From DQG towards DQG+T1+T2, one inequality at a time: diphosphane (H₂PPH₂), (8e, 8o)

The model geometry is C2h, with these bond lengths in Å: P1–P2 2.25; P1–H1, P1–H2, P2–H3, P2–H4 1.43. Angle: H1–P1–P2 93°. Dihedrals: H2–P1–P2–H3 −88°, H1–P1–P2–H3 180°. H is the Coulomb Hamiltonian of 8 electrons in the 8 natural orbitals of a ¹Ag CASSCF/cc-pVDZ solution, with 13 inner orbitals (6 ag, 1 bg, 1 au, 5 bu) kept full. This finite model is defined by its integrals in double precision, and its lower bounds say nothing about the continuum.

Orbitals (C2h labels; main atomic weights):
1 (bu): mixed; P 3p 50%, H 1s 42%
2 (ag): mixed; P 3p 50%, H 1s 47%
3 (au): mixed; P 3p 51%, H 1s 47%
4 (bg): σ(P–H); H 1s 59%, P 3p 40%
5 (au): mixed; H 1s 52%, P 3p 46%
6 (bu): σ*(P–P, P–H); H 1s 54%, P 3p 29%
7 (bg): mixed; P 3p 55%, H 1s 40%
8 (ag): σ*(P–H); H 1s 45%, P 3p 38%

The determinant Φ with occupations |22220000⟩ lies at −683.7920 hartree. E is H's lowest singlet eigenvalue, in millihartree (mEh) from there, and −E will be called the correlation energy. Starting from the DQG lower bound, how much does each short violated inequality of type T1 or T2 buy?

Energy bounds are rounded outwards (lower ones down, upper ones up). The gaps and percentages that follow come from the printed numbers.

⟨H⟩ is linear in the one- and two-electron density matrices (the moments), so its minimum under conditions that every state obeys is a lower bound, here certified in interval arithmetic. The minimizing moments are called the optimum. With annihilators a, occupations n = a†a and their total N, ⟨B†B⟩ ≥ 0 for any linear combination B of monomials aa (D), a†a† (Q) or a†a (G). For aaa (T1) or a†aa (T2), the three-electron terms cancel in ⟨B†B + BB†⟩ ≥ 0. The moments are spin-invariant, and obey the sum rules ⟨X(N − 8)⟩ = ⟨XS_z⟩ = 0 for X = 1 or a†a.

Full CI (468 ¹Ag functions) gives a state Ψ with the leading weights |22220000⟩ 0.955, |22111010⟩ 0.0048, |21211100⟩ 0.0038, |11220101⟩ 0.0032, |21121001⟩ 0.0027, |22110101⟩ 0.0024 and occupations 1.982, 1.977, 1.977, 1.972, 0.027, 0.023, 0.021, 0.021. Ψ proves E ≤ −61.3326 and is numerically exact, so a lower bound's gap to that is its own slack. DQG gives E ≥ −63.93, a gap of 4.2% of the correlation energy, and DQG+T1+T2 gives E ≥ −61.3407 (0.013%, in 2.1 s). Each step below finds a few monomials that expose a violation in the last optimum, imposes the condition on all their combinations (a small block of its matrix), and minimizes again. Progress is given as a share of the way from DQG to DQG+T1+T2. Moments are uncertified, and those of the DQG optimum include the occupations 1.980, 1.976, 1.976, 1.973, 0.028, 0.023, 0.023, 0.021.

Step 1. The optimum violates T1 on orbitals 1, 2 [mixed] and 8 [σ*(P–H)]. Take B₁ = a₈↑a₁↓a₁↑ and B₂ = a₈↑a₂↓a₂↑ (braces are anticommutators).
rounded mean of | Ψ | DQG
{B₁†, B₁} = n₁↑n₁↓n₈↑ + (1−n₁↑)(1−n₁↓)(1−n₈↑) = 1 − n₁↑ − n₁↓ − n₈↑ + n₁↑n₁↓ + n₁↑n₈↑ + n₁↓n₈↑ | 0.0072 | 0.0027
{B₂†, B₂} = n₂↑n₂↓n₈↑ + (1−n₂↑)(1−n₂↓)(1−n₈↑) | 0.0072 | 0.0006
{B₁†, B₂} = [n₈↑ + (1−n₈↑)]a†₁↑a†₁↓a₂↓a₂↑ = a†₁↑a†₁↓a₂↓a₂↑ | 0.0025 | 0.0034
In the last column the cross term's size exceeds the Cauchy–Schwarz limit √(0.0027×0.0006) = 0.0013. For B = B₁ − B₂, ⟨B†B + BB†⟩ = 0.0027 + 0.0006 − 2×0.0034 = −0.0035, against 0.0094 in Ψ. Then E ≥ −63.93, with no visible gain.

Step 2. The optimum violates T1 on orbitals 1, 2, 3, 7 [mixed] and 8 [σ*(P–H)]. Take B₁ = a₇↓a₃↑a₂↑ and B₂ = a₈↓a₂↑a₁↑.
rounded mean of | Ψ | after step 1
{B₁†, B₁} = n₂↑n₃↑n₇↓ + (1−n₂↑)(1−n₃↑)(1−n₇↓) = 1 − n₂↑ − n₃↑ − n₇↓ + n₂↑n₃↑ + n₂↑n₇↓ + n₃↑n₇↓ | 0.0052 | 0.0051
{B₂†, B₂} = n₁↑n₂↑n₈↓ + (1−n₁↑)(1−n₂↑)(1−n₈↓) | 0.0046 | 0.0002
{B₁†, B₂} = −[n₂↑ + (1−n₂↑)]a†₃↑a†₇↓a₈↓a₁↑ = −a†₃↑a†₇↓a₈↓a₁↑ | 0.0019 | 0.0025
In the last column the cross term's size exceeds the Cauchy–Schwarz limit √(0.0051×0.0002) = 0.0010. For B = B₁ − 2B₂, ⟨B†B + BB†⟩ = 0.0051 + 4×0.0002 − 4×0.0025 = −0.0041, against 0.0160 in Ψ. Then E ≥ −63.93, with no visible gain.

Step 3. The optimum violates T1 on orbitals 1, 2, 3 [mixed], 4 [σ(P–H)], 5 [mixed], 6 [σ*(P–P, P–H)] and 8 [σ*(P–H)]. Take B₁ = a₅↓a₂↑a₁↑, B₂ = a₆↓a₃↑a₂↑ and B₃ = a₈↓a₄↑a₂↑.
rounded mean of | Ψ | after step 2
{B₁†, B₁} = n₁↑n₂↑n₅↓ + (1−n₁↑)(1−n₂↑)(1−n₅↓) = 1 − n₁↑ − n₂↑ − n₅↓ + n₁↑n₂↑ + n₁↑n₅↓ + n₂↑n₅↓ | 0.0085 | 0.0096
{B₂†, B₂} = n₂↑n₃↑n₆↓ + (1−n₂↑)(1−n₃↑)(1−n₆↓) | 0.0058 | 0.0046
{B₃†, B₃} = n₂↑n₄↑n₈↓ + (1−n₂↑)(1−n₄↑)(1−n₈↓) | 0.0048 | 0.0012
{B₁†, B₂} = −[n₂↑ + (1−n₂↑)]a†₁↑a†₅↓a₆↓a₃↑ = −a†₁↑a†₅↓a₆↓a₃↑ | −0.0031 | −0.0037
{B₁†, B₃} = −[n₂↑ + (1−n₂↑)]a†₁↑a†₅↓a₈↓a₄↑ = −a†₁↑a†₅↓a₈↓a₄↑ | 0.0034 | 0.0033
{B₂†, B₃} = [n₂↑ + (1−n₂↑)]a†₃↑a†₆↓a₈↓a₄↑ = a†₃↑a†₆↓a₈↓a₄↑ | 0.0025 | 0.0010
For B = B₁ + B₂ − 2B₃, the last column gives ⟨B†B + BB†⟩ = 0.0096 + 0.0046 + 4×0.0012 − 2×0.0037 − 4×0.0033 − 4×0.0010 = −0.0056, against 0.0037 in Ψ. Then E ≥ −63.92, up by 0.01, and 0.4% of the way.

Step 4. The optimum violates T2 on orbitals 1, 2, 3 [mixed] and 4 [σ(P–H)]. Take B₁ = a†₄↓a₃↑a₁↑, B₂ = a†₃↓a₃↑a₂↑ and B₃ = a†₁↓a₄↑a₃↑.
rounded mean of | Ψ | after step 3
{B₁†, B₁} = n₁↑n₃↑(1−n₄↓) + (1−n₁↑)(1−n₃↑)n₄↓ = n₄↓ + n₁↑n₃↑ − n₁↑n₄↓ − n₃↑n₄↓ | 0.0076 | 0.0064
{B₂†, B₂} = n₂↑n₃↑(1−n₃↓) + (1−n₂↑)(1−n₃↑)n₃↓ | 0.0058 | 0.0047
{B₃†, B₃} = (1−n₁↓)n₃↑n₄↑ + n₁↓(1−n₃↑)(1−n₄↑) | 0.0046 | 0.0026
{B₁†, B₂} = −[n₃↑ + (1−n₃↑)]a†₁↑a†₃↓a₄↓a₂↑ = −a†₁↑a†₃↓a₄↓a₂↑ | 0.0025 | −0.0010
{B₁†, B₃} = [n₃↑ + (1−n₃↑)]a†₁↑a†₁↓a₄↓a₄↑ = a†₁↑a†₁↓a₄↓a₄↑ | 0.0028 | 0.0038
{B₂†, B₃} = [n₃↑ + (1−n₃↑)]a†₁↓a†₂↑a₄↑a₃↓ = a†₁↓a†₂↑a₄↑a₃↓ | −0.0028 | −0.0036
For B = B₁ − B₂ − 2B₃, the last column gives ⟨B†B + BB†⟩ = 0.0064 + 0.0047 + 4×0.0026 + 2×0.0010 − 4×0.0038 − 4×0.0036 = −0.0061, against 0.0044 in Ψ. Then E ≥ −63.91, up by 0.01, and 0.8% of the way.

Step 5. The optimum violates T1 on orbitals 1, 3, 5 [mixed], 6 [σ*(P–P, P–H)], 7 [mixed] and 8 [σ*(P–H)]. Take B₁ = a₇↑a₅↑a₁↓, B₂ = a₇↑a₆↑a₃↓ and B₃ = a₈↑a₆↑a₁↓.
rounded mean of | Ψ | after step 4
{B₁†, B₁} = n₁↓n₅↑n₇↑ + (1−n₁↓)(1−n₅↑)(1−n₇↑) = 1 − n₁↓ − n₅↑ − n₇↑ + n₁↓n₅↑ + n₁↓n₇↑ + n₅↑n₇↑ | 0.0054 | 0.0082
{B₂†, B₂} = n₃↓n₆↑n₇↑ + (1−n₃↓)(1−n₆↑)(1−n₇↑) | 0.0060 | 0.0024
{B₃†, B₃} = n₁↓n₆↑n₈↑ + (1−n₁↓)(1−n₆↑)(1−n₈↑) | 0.0037 | 0.0014
{B₁†, B₂} = [n₇↑ + (1−n₇↑)]a†₁↓a†₅↑a₆↑a₃↓ = a†₁↓a†₅↑a₆↑a₃↓ | 0.0031 | 0.0036
{B₁†, B₃} = [n₁↓ + (1−n₁↓)]a†₅↑a†₇↑a₈↑a₆↑ = a†₅↑a†₇↑a₈↑a₆↑ | 0.0000 | 0.0002
{B₂†, B₃} = [n₆↑ + (1−n₆↑)]a†₃↓a†₇↑a₈↑a₁↓ = a†₃↓a†₇↑a₈↑a₁↓ | −0.0019 | −0.0019
For B = B₁ − 2B₂ − 2B₃, the last column gives ⟨B†B + BB†⟩ = 0.0082 + 4×0.0024 + 4×0.0014 − 4×0.0036 − 4×0.0002 − 8×0.0019 = −0.0070, against 0.0166 in Ψ. Then E ≥ −63.91, with no visible gain.

Step 6. The optimum violates T2 on orbitals 1, 2, 3 [mixed] and 4 [σ(P–H)]. Take B₁ = a†₄↓a₃↑a₂↑, B₂ = a†₂↓a₄↑a₃↑ and B₃ = a†₃↓a₃↑a₁↑.
rounded mean of | Ψ | after step 5
{B₁†, B₁} = n₂↑n₃↑(1−n₄↓) + (1−n₂↑)(1−n₃↑)n₄↓ = n₄↓ + n₂↑n₃↑ − n₂↑n₄↓ − n₃↑n₄↓ | 0.0069 | 0.0052
{B₂†, B₂} = (1−n₂↓)n₃↑n₄↑ + n₂↓(1−n₃↑)(1−n₄↑) | 0.0055 | 0.0040
{B₃†, B₃} = n₁↑n₃↑(1−n₃↓) + (1−n₁↑)(1−n₃↑)n₃↓ | 0.0062 | 0.0035
{B₁†, B₂} = [n₃↑ + (1−n₃↑)]a†₂↑a†₂↓a₄↓a₄↑ = a†₂↑a†₂↓a₄↓a₄↑ | 0.0035 | 0.0041
{B₁†, B₃} = −[n₃↑ + (1−n₃↑)]a†₂↑a†₃↓a₄↓a₁↑ = −a†₂↑a†₃↓a₄↓a₁↑ | 0.0024 | −0.0009
{B₂†, B₃} = −[n₃↑ + (1−n₃↑)]a†₃↓a†₄↑a₂↓a₁↑ = −a†₃↓a†₄↑a₂↓a₁↑ | −0.0028 | −0.0035
For B = B₁ − 2B₂ − B₃, the last column gives ⟨B†B + BB†⟩ = 0.0052 + 4×0.0040 + 0.0035 − 4×0.0041 + 2×0.0009 − 4×0.0035 = −0.0039, against 0.0051 in Ψ. Then E ≥ −63.90, up by 0.01, and 1.2% of the way.

Step 7. The optimum violates T2 on orbitals 1, 2, 3 [mixed] and 4 [σ(P–H)]. Take B₁ = a†₂↓a₄↑a₃↑, B₂ = a†₃↓a₄↑a₂↑ and B₃ = a†₄↓a₄↑a₁↑.
rounded mean of | Ψ | after step 6
{B₁†, B₁} = (1−n₂↓)n₃↑n₄↑ + n₂↓(1−n₃↑)(1−n₄↑) = n₂↓ − n₂↓n₃↑ − n₂↓n₄↑ + n₃↑n₄↑ | 0.00554 | 0.00536
{B₂†, B₂} = n₂↑(1−n₃↓)n₄↑ + (1−n₂↑)n₃↓(1−n₄↑) | 0.00539 | 0.00438
{B₃†, B₃} = n₁↑n₄↑(1−n₄↓) + (1−n₁↑)(1−n₄↑)n₄↓ | 0.00679 | 0.00409
{B₁†, B₂} = −[n₄↑ + (1−n₄↑)]a†₃↑a†₃↓a₂↓a₂↑ = −a†₃↑a†₃↓a₂↓a₂↑ | −0.00300 | −0.00448
{B₁†, B₃} = −[n₄↑ + (1−n₄↑)]a†₃↑a†₄↓a₂↓a₁↑ = −a†₃↑a†₄↓a₂↓a₁↑ | 0.00281 | 0.00369
{B₂†, B₃} = −[n₄↑ + (1−n₄↑)]a†₂↑a†₄↓a₃↓a₁↑ = −a†₂↑a†₄↓a₃↓a₁↑ | 0.00251 | −0.00067
For B = 2B₁ + 2B₂ − B₃, the last column gives ⟨B†B + BB†⟩ = 4×0.00536 + 4×0.00438 + 0.00409 − 8×0.00448 − 4×0.00369 + 4×0.00067 = −0.00487, against 0.00523 in Ψ. Then E ≥ −63.89, up by 0.01, and 1.5% of the way.

Step 8. The optimum violates T1 on orbitals 1, 2, 3 [mixed], 4 [σ(P–H)], 5 [mixed], 6 [σ*(P–P, P–H)] and 8 [σ*(P–H)]. Take B₁ = a₅↓a₂↑a₁↑, B₂ = a₈↓a₃↑a₁↑ and B₃ = a₆↓a₄↑a₁↑.
rounded mean of | Ψ | after step 7
{B₁†, B₁} = n₁↑n₂↑n₅↓ + (1−n₁↑)(1−n₂↑)(1−n₅↓) = 1 − n₁↑ − n₂↑ − n₅↓ + n₁↑n₂↑ + n₁↑n₅↓ + n₂↑n₅↓ | 0.00853 | 0.00802
{B₂†, B₂} = n₁↑n₃↑n₈↓ + (1−n₁↑)(1−n₃↑)(1−n₈↓) | 0.00549 | 0.00312
{B₃†, B₃} = n₁↑n₄↑n₆↓ + (1−n₁↑)(1−n₄↑)(1−n₆↓) | 0.00578 | 0.00296
{B₁†, B₂} = [n₁↑ + (1−n₁↑)]a†₂↑a†₅↓a₈↓a₃↑ = a†₂↑a†₅↓a₈↓a₃↑ | 0.00331 | 0.00356
{B₁†, B₃} = [n₁↑ + (1−n₁↑)]a†₂↑a†₅↓a₆↓a₄↑ = a†₂↑a†₅↓a₆↓a₄↑ | −0.00390 | −0.00361
{B₂†, B₃} = [n₁↑ + (1−n₁↑)]a†₃↑a†₈↓a₆↓a₄↑ = a†₃↑a†₈↓a₆↓a₄↑ | 0.00241 | 0.00056
For B = B₁ − B₂ + B₃, the last column gives ⟨B†B + BB†⟩ = 0.00802 + 0.00312 + 0.00296 − 2×0.00356 − 2×0.00361 − 2×0.00056 = −0.00136, against 0.00056 in Ψ. Then E ≥ −63.87, up by 0.02, and 2.3% of the way.

Some later steps, taken in the same way:
step | type | the block's lowest eigenvalue | E ≥ | of the way | gap over −E
10 | T1 | −0.00094 | −63.78 | 5.8% | 4.0%
15 | T1 | −0.00042 | −63.72 | 8.1% | 3.9%
20 | T1 | −0.00022 | −63.67 | 10% | 3.8%
30 | T2 | −0.00018 | −63.59 | 13% | 3.7%
40 | T1 | −0.00024 | −63.53 | 15% | 3.6%

At step 10, withdrawing the block of step 1, 2, 3, 4, 5, 6, 7 or 8 would cost under 0.01, under 0.01, 0.03, under 0.01, under 0.01, under 0.01, under 0.01 or 0.03 mEh. After step 40, the whole matrices still have an eigenvalue of −0.0020 in T1 and −0.0053 in T2.